Two-photon Rabi model: sixth level of a sector

A doublet (σz = ±1, σ₊ = σ₋† = |↑⟩⟨↓|) couples to an untruncated oscillator a. In units of a's quantum,
H = a†a + 2.5σz + 0.1(a² + a†²)(σ₊ + σ₋).
Enclose the sixth-lowest eigenvalue E among the states that H connects to |1,↓⟩ (one quantum).

Bounds are rounded outwards (lower ones down, upper ones up). Gaps and percentage errors come from the printed numbers.

a²σ₊ annihilates |1,↓⟩, and a†²σ₊ and a†²σ₋ alternately generate |1,↓⟩, |3,↑⟩, |5,↓⟩, |7,↑⟩, |9,↓⟩, …. In this chain d(n) = ⟨n|H|n⟩ and β(n) = ⟨n−1|H|n⟩², counting sites from 0.
|4j+1,↓⟩: d(2j) = (4j+1) − 2.5 = 4j − 1.5, β(2j) = 0.01(4j+1)(4j).
|4j+3,↑⟩: d(2j+1) = (4j+3) + 2.5 = 4j + 5.5, β(2j+1) = 0.01(4j+3)(4j+2).
Thus d = −1.5, 5.5, 2.5, 9.5, 6.5, 13.5, 10.5, 17.5, … and β = 0, 0.06, 0.2, 0.42, 0.72, 1.1, 1.56, 2.1, ….

For any weight q > 0, a link can lower the energy by at most qψ(n)² + (β/q)ψ(n−1)², by a completed square. So H ≥ diag R, with R(n) = d(n) − q(n) − β(n+1)/q(n+1) and q(0) = 0. For the tail, q(2j) = 0.2(4j+1) and q(2j+1) = 0.4(4j+3) give, for n ≥ 1,
R(2j) = 4j − 1.5 − 0.2(4j+1) − 0.025(4j+2) = 3.1j − 1.75,
R(2j+1) = 4j + 5.5 − 0.4(4j+3) − 0.05(4j+4) = 2.2j + 4.1.
Beyond site 9, R(n) ≥ R(10) = 13.75 ≥ x = 9.867, so there the pivots of H − x, eliminated inwards by p(n) = d(n) − x − β(n+1)/p(n+1), are at least q(n). From q(10) = 4.2, rounding down:
p(9): 11.633 − 4.2/4.2 → 10.633
p(8): 4.633 − 3.42/10.633 → 4.311
p(7): 7.633 − 2.72/4.311 → 7.002
p(6): 0.633 − 2.1/7.002 → 0.333
p(5): 3.633 − 1.56/0.333 → −1.052
p(4): −3.367 + 1.1/1.052 → −2.322
p(3): −0.367 + 0.72/2.322 → −0.057
p(2): −7.367 + 0.42/0.057 → 0.001
p(1): −4.367 − 0.2/0.001 → −204.367
p(0): −11.367 + 0.06/204.367 → −11.367
With five negative pivots, Sylvester's law of inertia allows at most five levels below x, so E ≥ 9.867.

Cutting the chain after site 9 can only raise each level (Ritz). At x = 9.869, rounding up:
p(9): 11.631 → 11.631
p(8): 4.631 − 3.42/11.631 → 4.337
p(7): 7.631 − 2.72/4.337 → 7.004
p(6): 0.631 − 2.1/7.004 → 0.332
p(5): 3.631 − 1.56/0.332 → −1.067
p(4): −3.369 + 1.1/1.067 → −2.338
p(3): −0.369 + 0.72/2.338 → −0.061
p(2): −7.369 + 0.42/0.061 → −0.483
p(1): −4.369 + 0.2/0.483 → −3.954
p(0): −11.369 + 0.06/3.954 → −11.353
Six are negative, so E < 9.869.

Likewise, with more digits and enough sites to converge, for levels 1 to 7:
level | uncoupled | lower | upper
1 | −1.5 | −1.5087 | −1.5086
2 | 2.5 | 2.3758 | 2.3759
3 | 5.5 | 5.5707 | 5.5708
4 | 6.5 | 6.1363 | 6.1364
5 | 9.5 | 9.7074 | 9.7075
6 | 10.5 | 9.8672 | 9.8673
7 | 13.5 | 13.3984 | 13.3985
Levels 5 and 6 stay at least 0.159 apart.

Levels 5 to 7 have the mean spacing D ≈ 1.85. Each row is a separate certificate, whose pivots keep more digits than the worked ones.
last site kept | lower (pivots) | upper (chain cut there) | gap/D | time
5 | 7.55 (tail) | 13.66 | 3.3 | 3 ms
6 | 9.84 | 10.10 | 0.14 | 3 ms
7 | 9.862 | 9.883 | 0.011 | 4 ms
9 | 9.867228 | 9.867329 | 5.5e-5 | 4 ms
10 | 9.8672790 | 9.8672824 | 1.8e-6 | 5 ms
12 | 9.8672804251 | 9.8672804287 | 1.9e-9 | 5 ms
(tail): set by the least R further out.

The uncertified eigenvector's largest weights are 57.7% on |13,↓⟩, 31.0% on |7,↑⟩ and 4.1% on |9,↓⟩, with ⟨a†a⟩ ≈ 10.9 and ⟨σz⟩ ≈ −0.248. Second-order perturbation theory about site 6 gives 10.5 − 1.56/3 − 2.1/7 ≈ 9.680, which is too low by 10% of D.